Bounds without integrals for a linear rotor in an axial field

(a) A linear rotor has H = L² + V with V = 2 cos²θ − 6 cos⁴θ, in units of its rotational constant. E₀ is its lowest energy. Enclose E₀ between the extremes of local energies.
(b) As in (a), with V = 10 cos²θ − 6 cos⁴θ.
(c) As in (a), with V = 16 cos²θ − 6 cos⁴θ.

Bounds are rounded outwards (lower ones down, upper ones up). Gaps and percentages come from the rounded numbers as printed.

(a) The ground state has no node, so work among functions of θ alone. Here ∇²ψ = ψ″ + ψ′ cot θ, with weight sin θ. With c = cos θ ∈ [−1, 1], V = 2c² − 6c⁴.

The positive function φ = exp(−∫W dθ) has the local energy U = Hφ/φ = V + div W − W², where div W = W′ + W cot θ. Barta's inequality gives E₀ ≥ inf U. If φ has finite energy, its energy is an average of U, so E₀ ≤ sup U too.

With W = ac³ sin θ, U = a²c⁸ − a²c⁶ + (5a − 6)c⁴ + (2 − 3a)c², and inf U is largest near a = 1.67. For W = 2c³ sin θ,
  div W = 10c⁴ − 6c² and W² = 4c⁶ − 4c⁸
  U = 4c⁸ − 4c⁶ + 4c⁴ − 4c²
  U + 4/3 = 4c⁸ − 4c⁶ + 4c⁴ − 4c² + 4/3 = 4c⁴(c² − 1/2)² + 3(c² − 2/3)² ≥ 0
so E₀ ≥ −4/3 > −1.334.

The same form can make sup U small instead. For W = c³ sin θ,
  div W = 5c⁴ − 3c² and W² = c⁶ − c⁸
  U = c⁸ − c⁶ − c⁴ − c²
  −U = c⁶(1 − c²) + c⁴ + c² ≥ 0
so E₀ ≤ 0. Here φ is smooth and bounded.

With W = (bc³ + ac) sin θ, U = b²c⁸ + (2ab − b²)c⁶ + (a² − 2ab + 5b − 6)c⁴ + (−a² + 3a − 3b + 2)c² − a, and inf U is largest near a = 0.785 and b = 0.931. For W = (14c³/15 + 23c/30) sin θ,
  div W = 14c⁴/3 − c²/2 − 23/30 and W² = −196c⁸/225 − 14c⁶/25 + 253c⁴/300 + 529c²/900
  U = 196c⁸/225 + 14c⁶/25 − 653c⁴/300 + 821c²/900 − 23/30
  U + 121/150 = (c² − 3/4)²(196c⁴/225 + 28c²/15 + 34/675) + (56/675)(c² − 3/8)² ≥ 0
so E₀ ≥ −121/150 > −0.807.

The same form can make sup U small instead. For W = (5c³/6 + 5c/6) sin θ,
  div W = 25c⁴/6 − 5/6 and W² = −25c⁸/36 − 25c⁶/36 + 25c⁴/36 + 25c²/36
  U = 25c⁸/36 + 25c⁶/36 − 91c⁴/36 + 47c²/36 − 5/6
  −19/30 − U = (c² − 3/10)²[(1 − c²)(25c²/36 + 65/36) + 1/18] + (1/16)(c² − 32/45)² + 29/32400 ≥ 0
so E₀ ≤ −19/30 < −0.633. Here φ is smooth and bounded.

So −0.807 ≤ E₀ ≤ −0.633, a gap of 5.3% of the zero-point energy (3.28). Numerically (uncertified) E₀ ≈ −0.7244. On the same scale the lower bounds −1.334 and −0.807 miss it by 19% and 2.5%, and the upper bounds 0.000 and −0.633 by 22% and 2.8%.

(b) With c = cos θ ∈ [−1, 1], V = 10c² − 6c⁴.

With W = ac sin θ, U = (a² − 6)c⁴ + (−a² + 3a + 10)c² − a, and inf U is largest near a = −1.33. For W = −(4c/3) sin θ,
  div W = 4/3 − 4c² and W² = 16c²/9 − 16c⁴/9
  U = −38c⁴/9 + 38c²/9 + 4/3
  U − 4/3 = 38c²/9 − 38c⁴/9 = (38/9)c²(1 − c²) ≥ 0
so E₀ ≥ 4/3 > 1.333.

The same form can make sup U small instead. For W = −(9c/5) sin θ,
  div W = 9/5 − 27c²/5 and W² = 81c²/25 − 81c⁴/25
  U = −69c⁴/25 + 34c²/25 + 9/5
  197/100 − U = 69c⁴/25 − 34c²/25 + 17/100 = (68/25)(c² − 1/4)² + c⁴/25 ≥ 0
so E₀ ≤ 197/100 = 1.97. Here φ is smooth and bounded.

With W = (bc³ + ac) sin θ, U = b²c⁸ + (2ab − b²)c⁶ + (a² − 2ab + 5b − 6)c⁴ + (−a² + 3a − 3b + 10)c² − a, and inf U is largest near a = −1.79 and b = 0.673. For W = (2c³/3 − 53c/30) sin θ,
  div W = 10c⁴/3 − 73c²/10 + 53/30 and W² = −4c⁸/9 + 14c⁶/5 − 1643c⁴/300 + 2809c²/900
  U = 4c⁸/9 − 14c⁶/5 + 281c⁴/100 − 379c²/900 + 53/30
  U − 87/50 = (c² − 1/12)²[(1 − c²)(308/135 − 4c²/9) + 16/225] + (251/24300 − 49c²/4860) ≥ 0
so E₀ ≥ 87/50 = 1.74.

The same form can make sup U small instead. For W = (8c³/15 − 11c/6) sin θ,
  div W = 8c⁴/3 − 71c²/10 + 11/6 and W² = −64c⁸/225 + 56c⁶/25 − 319c⁴/60 + 121c²/36
  U = 64c⁸/225 − 56c⁶/25 + 119c⁴/60 − 83c²/180 + 11/6
  265/144 − U = (c² − 1/2)²[c²(88/45 − 64c²/225) + 1/36] + 7c⁴/450 ≥ 0
so E₀ ≤ 265/144 < 1.841. Here φ is smooth and bounded.

So 1.740 ≤ E₀ ≤ 1.841, a gap of 5.6% of the zero-point energy. Numerically (uncertified) E₀ ≈ 1.8062. On the same scale the lower bounds 1.333 and 1.740 miss it by 26% and 3.7%, and the upper bounds 1.970 and 1.841 by 9.1% and 1.9%.

(c) With c = cos θ ∈ [−1, 1], V = 16c² − 6c⁴.

With W = ac sin θ, U = (a² − 6)c⁴ + (−a² + 3a + 16)c² − a, and inf U is largest near a = −2.83. For W = −(14c/5) sin θ,
  div W = 14/5 − 42c²/5 and W² = 196c²/25 − 196c⁴/25
  U = 46c⁴/25 − 6c²/25 + 14/5
  U − 349/125 = 46c⁴/25 − 6c²/25 + 1/125 = (9/5)(c² − 1/15)² + c⁴/25 ≥ 0
so E₀ ≥ 349/125 > 2.79.

The same form can make sup U small instead. For W = −(10c/3) sin θ,
  div W = 10/3 − 10c² and W² = 100c²/9 − 100c⁴/9
  U = 46c⁴/9 − 46c²/9 + 10/3
  10/3 − U = 46c²/9 − 46c⁴/9 = (46/9)c²(1 − c²) ≥ 0
so E₀ ≤ 10/3 < 3.34. Here φ is smooth and bounded.

So 2.79 ≤ E₀ ≤ 3.34, a gap of 19% of the zero-point energy. Numerically (uncertified) E₀ ≈ 2.875. On the same scale the lower bound misses it by 3.0%, and the upper by 16%.